Ground-state bootstrap of an anharmonic well in a magnetic field

A spinless particle of unit mass and charge moves in ℝ², with ħ = 1, in a uniform field B = 2 across the plane. H = ½(p − A)² + V, with A = ½B(−y, x) and
  V = 2x² + 0.5x⁴ + y² + 0.25y⁴ + 0.25x²y² − 0.5x³.
Bound the ground energy E₀ on both sides.

Bounds, including those on V and trial energies, are rounded outwards (lower ones down, upper ones up). Widths, growth factors and percentages come from the printed numbers, and keep two significant digits.

Expanded,
  H = 0.5p_x² + 0.5p_y² − xp_y + yp_x + 0.5x⁴ + 0.25x²y² + 0.25y⁴ − 0.5x³ + 2.5x² + 1.5y².
Means are averaged over the symmetry y → −y with complex conjugation. The equations of motion are
  i[H, x] = p_x + y
  i[H, y] = p_y − x
  i[H, p_x] = p_y − 2x³ − 0.5xy² + 1.5x² − 5x
  i[H, p_y] = −p_x − 0.5x²y − y³ − 3y
and stationarity gives
  O = y: ⟨p_y⟩ − ⟨x⟩ = 0
  O = p_x: ⟨p_y⟩ − 2⟨x³⟩ − 0.5⟨xy²⟩ + 1.5⟨x²⟩ − 5⟨x⟩ = 0
  O = xy: ⟨xp_y⟩ + ⟨yp_x⟩ − ⟨x²⟩ + ⟨y²⟩ = 0
  O = xp_x: ⟨p_x²⟩ + ⟨xp_y⟩ + ⟨yp_x⟩ − 2⟨x⁴⟩ − 0.5⟨x²y²⟩ + 1.5⟨x³⟩ − 5⟨x²⟩ = 0
  O = yp_y: ⟨p_y²⟩ − ⟨xp_y⟩ − ⟨yp_x⟩ − 0.5⟨x²y²⟩ − ⟨y⁴⟩ − 3⟨y²⟩ = 0
No operator lowers the ground energy, so ⟨O†[H, O]⟩ ≥ 0:
  O = x − iy: −⟨xp_y⟩ + ⟨yp_x⟩ + ⟨x²⟩ + ⟨y²⟩ + 1 ≥ 0
  O = p_x + ip_y: −⟨p_x²⟩ − ⟨p_y²⟩ + 2⟨x³p_y⟩ − 0.5⟨x²yp_x⟩ + 0.5⟨xy²p_y⟩ − ⟨y³p_x⟩ − 1.5⟨x²p_y⟩ + 5⟨xp_y⟩ − 3⟨yp_x⟩ + 3.25⟨x²⟩ + 1.75⟨y²⟩ − 1.5⟨x⟩ + 4 ≥ 0
  O = p_x − ip_y: ⟨p_x²⟩ + ⟨p_y²⟩ − 2⟨x³p_y⟩ + 0.5⟨x²yp_x⟩ − 0.5⟨xy²p_y⟩ + ⟨y³p_x⟩ + 1.5⟨x²p_y⟩ − 5⟨xp_y⟩ + 3⟨yp_x⟩ + 3.25⟨x²⟩ + 1.75⟨y²⟩ − 1.5⟨x⟩ + 4 ≥ 0
  O = p_x − ix: −⟨p_x²⟩ + ⟨xp_y⟩ − ⟨yp_x⟩ − 2⟨x⁴⟩ − 0.5⟨x²y²⟩ + 1.5⟨x³⟩ − 2⟨x²⟩ + 0.25⟨y²⟩ − 1.5⟨x⟩ + 3 ≥ 0
  O = p_y − iy: −⟨p_y²⟩ + ⟨xp_y⟩ − ⟨yp_x⟩ − 0.5⟨x²y²⟩ − ⟨y⁴⟩ + 0.25⟨x²⟩ − 1.5⟨y²⟩ + 2 ≥ 0
Products of x and p are Weyl-ordered.

The lowest Landau level and V ≥ −0.001, which a sum of squares proves, give E₀ ≥ 0.999. With mixed moments, H equals 2.02 + v†Gv, where the positive pivots of G's Gaussian elimination show that it is a sum of squares:
  v = (p_y, ip_x, y², x², iy, x, 1), G = [0.5, −0.2405, 0, 0, −0.9171, −0.5, 0; −0.2405, 0.5, 0.0061, −0.0797, 0.5, 1.169, −0.03951; 0, 0.0061, 0.25, 0.125, 0.0009, 0, −0.09758; 0, −0.0797, 0.125, 0.5, −0.0122, −0.25, −0.1271; −0.9171, 0.5, 0.0009, −0.0122, 1.69516, 1.059, −0.006; −0.5, 1.169, 0, −0.25, 1.059, 2.7542, −0.0797; 0, −0.03951, −0.09758, −0.1271, −0.006, −0.0797, 0.0661], pivots ≈ 0.50, 0.38, 0.25, 0.42, 0.0040, 0.0041, 0.0067
So E₀ ≥ 2.02.

By themselves, squares O†O with O above weight 2 add nothing, since their leading terms can't cancel. They count in the rows that impose both ⟨O†O⟩ ≥ 0 and ⟨O†[H, O]⟩ ≥ 0. The weights are 1 for x and y and 2 for each momentum. The table has the least and greatest ⟨H⟩ that the constraints allow, for all O up to a weight, from exactly checked semidefinite duals. The width between them is relative to E₀ − min V ≈ 2.10.

constraints | free moments | lower | upper | width | seconds
squares only | 16 | 2.028 | none | — | 0.02
both, weight 2 | 13 | 2.028 | 2.22 | 0.091 | 0.04
both, weight 3 | 27 | 2.10414 | 2.1067 | 0.0012 | 0.1
both, weight 4 | 43 | 2.10427384 | 2.1042785 | 2.2×10⁻⁶ | 0.4
both, weight 5 | 70 | 2.10427405 | 2.10427406 | 4.8×10⁻⁹ | 2

A trial state with 46 oscillator states a mode gives E₀ ≤ 2.10427406. With constraints left out at weight 3, each bound's distance from the opposite end of the best interval, [2.10427405, 2.10427406], grows by the factor in brackets:

restriction | lower | upper
momenta appear in no product | 2.1023 (×15) | 2.21 (×44)
no O above weight 2 mixes variables | 2.1022 (×15) | 2.1075 (×1.3)
⟨O†[H, O]⟩ ≥ 0 only to weight 2, stationarity kept | 2.028 (×570) | 2.22 (×48)
⟨O†O⟩ only to weight 2 | 2.029 (×560) | 2.21 (×44)

With ⟨H⟩ at most the trial state's energy, the constraints bound other means, beside uncertified values.

mean of | certified at weight 3 | an optimum with squares only
L = xp_y − yp_x | [0.01261, 0.01293] | 0.015
x² + y² | [0.46415, 0.46457] | 0.50
x | [0.05468, 0.05508] | 0.059
x² − y² | [−0.06347, −0.06285] | −0.071
(x² + y²)² | [0.4251, 0.4273] | 0.25

The trial states (x + iy)ᵐ exp(−(x² + y²)/4v) have energies
  m = 0: 0.25/v + 4v + 2.5v² ≤ 2.138 at v = 0.22
  m = 1: 0.5/v − 1 + 8v + 7.5v² ≤ 3.392 at v = 0.21
At B = 0, weight 3 and a trial state put the ground energy in [1.86669, 1.86696], so the diamagnetic shift is in [0.237314, 0.237585]. Keeping the zero-field state adds B²⟨x² + y²⟩/8 ≈ 0.2570, which is 8.2% above the shift's upper bound. In other fields, at weight 3:

B | E₀ | ⟨xp_y − yp_x⟩
1 | [1.9283, 1.9320] | [0.0060, 0.0081]
3 | [2.3715, 2.3732] | [0.0168, 0.0185]
4 | [2.70572, 2.70669] | [0.0201, 0.0216]